Ising model on the ruby lattice: how to share the energy among clusters

The infinite ruby lattice has sites (−1,−1), (2,−1), (1,1), (3,1), (−1,2), (1,3), repeated with periods (5,0) and (0,5), with metric R² = x² + xy + y². Each site has a spin σ = ±1, and H = Σ J σᵢσⱼ − Σ h σᵢ, counting each pair once, with couplings labelled by symmetry class.

class | R² | example | pairs per site
1 | 3 | (2,−1) to (1,1) | 1
2 | 4 | (1,1) to (3,1) | 1

Bound the ground-state energy per site, E₀, for (J₁, J₂, h) = (3, 1, 1), (4, 2, 9) and (−8, 3, 1).

With spatial averages M = ⟨σ⟩ and C = ⟨σᵢσⱼ⟩, the energy per site is E = J₁C₁ + J₂C₂ − hM. If a cluster's energy ε averages to E over its symmetry images, then E₀ ≥ min ε. Equal shares divide each coefficient by the number of such terms in the cluster. Optimized shares, from a linear program, move weight between terms that are congruent under the lattice's symmetries. Consistent marginals also allow differences of congruent products that are not in H, which average to zero too. Every bound is checked exactly on all states. The clusters need not be nested, and a site's letter also stands for its value.

sites | cluster | terms in M, C₁, C₂ | states up to symmetry
4 | a (2,−1), b (4,−1), c (1,1), d (3,1) | 4, 2, 2 | 7
6 | a (1,1), b (3,1), c (4,2), d (1,3), e (2,4), f (4,4) | 6, 2, 6 | 24
7 | a (2,−1), b (4,−1), c (1,1), d (3,1), e (−1,2), f (1,3), g (−1,4) | 7, 4, 5 | 72
9 | a (2,−1), b (4,−1), c (1,1), d (3,1), e (−1,2), f (4,2), g (1,3), k (−1,4), l (2,4) | 9, 6, 6 | 104
12 | a (4,−3), b (2,−1), c (4,−1), d (1,1), e (3,1), f (−1,2), g (4,2), k (1,3), l (−3,4), m (−1,4), o (2,4), p (4,4) | 12, 6, 12 | 752

The 6-site cluster can be checked by hand. The table below lists its states up to symmetry, with their sums of the terms in M, C₁, C₂, and their energies.
For (3, 1, 1), equal shares for (M, C₁, C₂) are (−1/6, 3/2, 1/6), which gives ε₁ ≥ −11/3. Adding (1/6)(a + f) − (1/12)(b + c + d + e), which averages to 0, gives ε₁′ ≥ −10/3.
For (4, 2, 9), equal shares are (−3/2, 2, 1/3), which gives ε₂ ≥ −23/3. Adding (5/4)(a + f) − (5/8)(b + c + d + e) + (1/24)(ab + ad + cf + ef) − (1/12)(bd + ce), which averages to 0, gives ε₂′ ≥ −5.
For (−8, 3, 1), equal shares are (−1/6, −4, 1/2), which gives ε₃ ≥ −28/3.

abcdef | sums of its terms | 6ε₁ | 6ε₁′ | 6ε₂ | 2ε₂′ | 6ε₃
++++++ | 6, 2, 6 | 18 | 18 | −18 | −6 | −36
+++++− | 4, 2, 2 | 16 | 14 | −8 | −8 | −46
++++−+ | 4, 0, 2 | −2 | −1 | −32 | −8 | 2
++++−− | 2, 0, 2 | 0 | −1 | −14 | −7 | 4
+++−+− | 2, 0, −2 | −4 | −5 | −22 | −10 | −8
+++−−+ | 2, 2, −2 | 14 | 16 | 2 | 6 | −56
+++−−− | 0, 2, −2 | 16 | 16 | 20 | 7 | −54
++−+−+ | 2, −2, 2 | −18 | −16 | −38 | −8 | 52
++−+−− | 0, −2, 6 | −12 | −12 | −12 | −4 | 66
++−−++ | 2, −2, −2 | −22 | −20 | −46 | −10 | 40
++−−+− | 0, −2, −2 | −20 | −20 | −28 | −9 | 42
++−−−+ | 0, 0, −2 | −2 | 1 | −4 | 6 | −6
++−−−− | −2, 0, 2 | 4 | 5 | 22 | 10 | 8
+−+−+− | 0, −2, −2 | −20 | −20 | −28 | −10 | 42
+−+−−− | −2, 0, −2 | 0 | 1 | 14 | 7 | −4
+−−−−+ | −2, 2, −2 | 18 | 22 | 38 | 22 | −52
+−−−−− | −4, 2, 2 | 24 | 26 | 64 | 26 | −38
−++++− | 2, 2, −2 | 14 | 10 | 2 | −10 | −56
−+++−− | 0, 0, −2 | −2 | −5 | −4 | −9 | −6
−++−−− | −2, 2, −2 | 18 | 16 | 38 | 8 | −52
−+−+−− | −2, −2, 2 | −14 | −16 | −2 | −6 | 56
−+−−+− | −2, −2, −2 | −18 | −20 | −10 | −8 | 44
−+−−−− | −4, 0, 2 | 6 | 5 | 40 | 11 | 10
−−−−−− | −6, 2, 6 | 30 | 30 | 90 | 30 | −24

For (3, 1, 1), take σ = −1 only where y ≡ 1, 4, 7, 8 mod 10 (12-site cell). Its moments (M, C₁, C₂) are (0, −1, −1/3), so E₀ ≤ −10/3. The table gives a lowest state of each cluster under equal shares, and its lower bounds. Gaps, in brackets, are relative to the ordering energy (a uniformly random configuration’s energy minus this one’s), 10/3. Consistent marginals gain nothing over optimized shares on these clusters. An entry “same” repeats the bound to its left.

sites | lowest state | equal | optimized
4 | +−−+ | −4 (20%) | same
6 | ++−−++ | −11/3 (10%) | −10/3
7 | +−−+++− | −131/35 (12%) | −10/3
9 | ++−−+++−− | −31/9 (3.3%) | −10/3
12 | ++−−++−++−−+ | −7/2 (5.0%) | −10/3

So E₀ = −10/3. On 6 sites equal shares pick ++−−++, which, averaged over the cluster's symmetries, gives ⟨b⟩ = 0 but ⟨a⟩ = 1, although these are congruent.

For (4, 2, 9), take σ = −1 only where y ≡ 2, 3 mod 5 (6-site cell). Its moments are (1/3, −1/3, −1/3), so E₀ ≤ −5. Gaps, in brackets, are relative to the ordering energy, 5. Consistent marginals gain nothing over optimized shares on these clusters.

sites | lowest state | equal | optimized
4 | +−−+ | −6 (20%) | same
6 | ++−−++ | −23/3 (53%) | −5
7 | +−−+++− | −227/35 (30%) | −5
9 | +++−++−++ | −17/3 (13%) | −5
12 | +++−−++++−−+ | −7 (40%) | −5

So E₀ = −5.

For (−8, 3, 1), take σ = −1 only where x − y ≡ 0 mod 3 (18-site cell). Its moments are (1/3, 1, −1/3), so E₀ ≤ −28/3. Gaps, in brackets, are relative to the ordering energy, 28/3. Consistent marginals gain nothing over optimized shares on these clusters.

sites | lowest state | equal | optimized
4 | +−+− | −11 (18%) | same
6 | +++−−+ | −28/3 | same
7 | −+−+−++ | −348/35 (6.5%) | −28/3
9 | ++++++−−− | −28/3 | same
12 | ++−+−+−+−+++ | −28/3 | same

So E₀ = −28/3. On 7 sites equal shares pick −+−+−++, which gives ⟨df⟩ = 1 but ⟨ab⟩ = −1.

The linear programs for the two largest clusters took 0.05 s on 9 sites and 0.3 s on 12 sites.